An electron in a hexagonal nanocrystal with 13 facets

In nm, the crystal is cut out by z ≥ −2, x − z ≤ 3 and x + z ≤ 3, with their images under rotations by 60° about z. Bound the lowest eigenvalue λ of the continuum −∇² with hard walls, and the confinement energy 38.1λ/m meV for an effective mass of m = 0.25 electron masses.

Bounds are rounded outwards (lower ones down, upper ones up). Gaps, percentages and energies in meV come from the printed bounds.

facet | copies | corners | area | distance from (0, 0, 0) | copies×area/distance
z = −2 | 1 | (−1, −√3/3, −2), (0, −2√3/3, −2), (1, −√3/3, −2), (1, √3/3, −2), (0, 2√3/3, −2), (−1, √3/3, −2) | 2√3 | 2 | √3
x − z = 3 | 6 | (1, −√3/3, −2), (1, √3/3, −2), (3, √3, 0), (3, −√3, 0) | 8√6/3 | 3√2/2 | 32√3/3
x + z = 3 | 6 | (3, −√3, 0), (3, √3, 0), (0, 0, 3) | 3√6 | 3√2/2 | 12√3

The volume is 4√3/3 + 16√3 + 18√3 = 106√3/3, and a ball of that volume has a lower level (Faber–Krahn), so λ ≥ 1.651. A trial state that is constant on scaled copies of the surface gives λ ≤ π²Σ(area/distance)/(3×volume) ≈ π²×40.992/(3×61.199), at most 2.204.

The section at height z has the area S = 18√3 + 12√3 z + 2√3 z² for −2 ≤ z ≤ 0 and 18√3 − 12√3 z + 2√3 z² for 0 ≤ z ≤ 3. By Faber–Krahn in the plane it costs at least V = (2.4048255…)²π/S, so the lowest level of −f″ + Vf is a lower bound. With each slab's least V, integrate −f″ + Vf = 1.44f downwards from f(3) = 0:

down to z | largest S | V ≥ | −f′/f
2.75 | 0.2165 | 83.9 | 9.28
2.5 | 0.8660 | 20.9 | 4.77
2.25 | 1.949 | 9.32 | 3.19
2 | 3.464 | 5.24 | 2.34
1.75 | 5.413 | 3.35 | 1.79
1.5 | 7.794 | 2.33 | 1.40
1.25 | 10.61 | 1.71 | 1.09
1 | 13.86 | 1.31 | 0.828
0.75 | 17.54 | 1.03 | 0.600
0.5 | 21.65 | 0.839 | 0.388
0.25 | 26.20 | 0.693 | 0.181
0 | 31.18 | 0.582 | −0.036
−0.25 | 31.18 | 0.582 | −0.257
−0.5 | 26.20 | 0.693 | −0.478
−0.75 | 21.65 | 0.839 | −0.716
−1 | 17.54 | 1.03 | −1.00
−1.25 | 13.86 | 1.31 | −1.38
−1.5 | 10.61 | 1.71 | −2.00
−1.75 | 7.794 | 2.33 | −3.48
−2 | 5.413 | 3.35 | −18.6

With no node, λ ≥ 1.44. Among states even under x → −x and y → −y, Liu's Crouzeix–Raviart bound (9444 faces) puts the first two levels above 1.68 and 3.47. Given the second, Lehmann–Goerisch turns each Ritz upper bound into a lower one, here with polynomials on 55 tetrahedra:

degree | functions | lower | upper | gap/upper | time
2 | 67 | 1.775 | 1.861 | 4.6% | 20 ms
3 | 232 | 1.8168 | 1.8221 | 0.29% | 40 ms
4 | 558 | 1.81924 | 1.82014 | 0.049% | 80 ms
6 | 1913 | 1.81970 | 1.81985 | 0.0082% | 0.3 s

With 1.81970 ≤ λ ≤ 1.81985, the energy is 277.322 to 277.346 meV, of which Faber–Krahn proves 91% and the slices 79%. The lowest level that is odd under x → −x lies in [3.4795, 3.4822], by the same method, so it is 252.93 to 253.37 meV higher.